Casimir bounds for V₁₀ as a 10-site fragment of the honeycomb lattice

All 10 sites are V⁴⁺ (s = 1/2). H = Σ J Sᵢ·Sⱼ over 10 bonds (model values, cm⁻¹):
J = 120 on 3–5, 5–7
J = 60 on 4–6, 6–8
J = 40 on 1–3, 2–4, 3–4, 7–8, 7–9, 8–10
Bound E₀, the lowest of its 1024 energies, by splitting H into solvable pieces.

Bounds are rounded outwards (lower ones down, upper ones up). Gaps, the slack and its shares come from the printed numbers.

If H is a sum of pieces, E₀ is at least the sum of their lowest eigenvalues. S(A) sums the spins on the sites A, so S(A)² = Σ s(s+1) + 2Σ Sᵢ·Sⱼ. Two such spins of sizes a and b, coupled to c (written a ⊗ b → c), have S(A)·S(B) = [c(c+1) − a(a+1) − b(b+1)]/2. Images are under (1 9)(2 10)(3 7)(4 8).

Minimizing each bond, E₀ ≥ −6×40×(1/2)×(1/2 + 1) − 2×120×(1/2)×(1/2 + 1) − 2×60×(1/2)×(1/2 + 1) = −450. That would need S₃·S(1,4,5) = −3×0.75 = −2.25, below its minimum −1.25.

A star is a site with some of its neighbours. A linear program shares the couplings among stars:
  40 S₄·S(2,3,6) ≥ −40×(1/2)×(3/2 + 1) = −50; likewise S₈·S(6,7,10)
  40 S₃·S(1,5) ≥ −40×(1/2)×(1 + 1) = −40; likewise S₇·S(5,9)
  80 S₅·S(3,7) ≥ −80×(1/2)×(1 + 1) = −80
  20 S₆·S(4,8) ≥ −20×(1/2)×(1 + 1) = −20
Pairs in several pieces get their full J: 80 + 40 = 120 on 3–5; 40 + 20 = 60 on 4–6 (and pairs equivalent by symmetry). So E₀ ≥ −2×50 − 2×40 − 80 − 20 = −280.

Any state's mean energy bounds E₀ from above. A collinear state with 2, 3, 6, 7, 10 down satisfies every bond and gives −2×30 − 2×15 − 6×10 = −150. In a coupled state Sᵢ acts as gᵢS(A) (projection theorem), with g = 1 at first. Joining A to B adds the energy K times the product S(A)·S(B), where K = Σ J gᵢgⱼ over the bonds between them:
  Align S(1,9) to 1: g = 1/2.
  Align S(3,7) to 1: g = 1/2.
  Align S(6,10) to 1: g = 1/2.
  S(6,10) with S₈, 1 ⊗ 1/2 → 1/2: product (0.75 − 2 − 0.75)/2 = −1, K = 60×(1/2) + 40×(1/2) = 50, energy −50; g scales by (2 − 1)/0.75 = 4/3 and −1/3.
  S₂ with S(6,8,10), 1/2 ⊗ 1/2 → 1: product (2 − 0.75 − 0.75)/2 = 0.25, K = 0, energy 0; g scales by 1/2 and 1/2.
  S(3,7) with S₅, 1 ⊗ 1/2 → 1/2: product (0.75 − 2 − 0.75)/2 = −1, K = 2×120×(1/2) = 120, energy −120; g scales by (2 − 1)/0.75 = 4/3 and −1/3.
  S(1,9) with S(3,5,7), 1 ⊗ 1/2 → 1/2: product (0.75 − 2 − 0.75)/2 = −1, K = 2×40×(1/2)×(2/3) = 80/3, energy −80/3; g scales by (2 − 1)/0.75 = 4/3 and −1/3.
  S(1,3,5,7,9) with S₄, 1/2 ⊗ 1/2 → 1: product (2 − 0.75 − 0.75)/2 = 0.25, K = 40×(−2/9) = −80/9, energy −20/9; g scales by 1/2 and 1/2.
  S(1,3,4,5,7,9) with S(2,6,8,10), 1 ⊗ 1 → 0: product (0 − 2 − 2)/2 = −2, K = 40×(1/2)×(1/2) + 60×(1/3)×(1/2) + 40×(−1/6)×(−1/9) = 560/27, energy −1120/27.
So E₀ ≤ −50 − 120 − 80/3 − 20/9 − 1120/27 = −6490/27, with S = 0.

method | certified E₀ | relative gap to −254.67
10 bonds | ≥ −450.00 | 77%
+ 18 stars | ≥ −280.00 | 9.9%
+ mixtures of S(A)², S(B)², S(A)·S(B) (0.7 s) | ≥ −280.00 | 9.9%
SDP, ⟨O†O⟩ ≥ 0 for O linear in the spins (25 moments, <0.1 s) | ≥ −450.01 | 77%
SDP, O quadratic (351 moments, 0.3 s) | ≥ −255.34 | 0.26%
collinear | ≤ −150.00 | 41%
coupled | ≤ −240.37 | 5.6%
diagonalization (blocks ≤ 90, <0.1 s) | −254.68 to −254.67 | 0

Uncertified ⟨Sᵢ·Sⱼ⟩, averaged over images, in the ground state (coupled state in brackets): −0.404 (−0.333) on 1–3, −0.484 (−0.500) on 2–4, −0.208 (−0.046) on 3–4, −0.478 (−0.500) on 3–5, −0.435 (−0.417) on 4–6. The last split's slack, −254.67 + 280 = 25.33, divides among its pieces by how far their means in that state (from unrounded correlations) exceed their minima:
piece | mean | minimum | share with images
40 S₄·S(2,3,6) | −45.1 | −50 | 39%
40 S₃·S(1,5) | −35.3 | −40 | 37%
80 S₅·S(3,7) | −76.5 | −80 | 14%
20 S₆·S(4,8) | −17.4 | −20 | 10%

Diagonalization finds S = 0 for the ground state. It puts other total spins, led by 1, above −249.97, so at least 4.7 cm⁻¹ higher.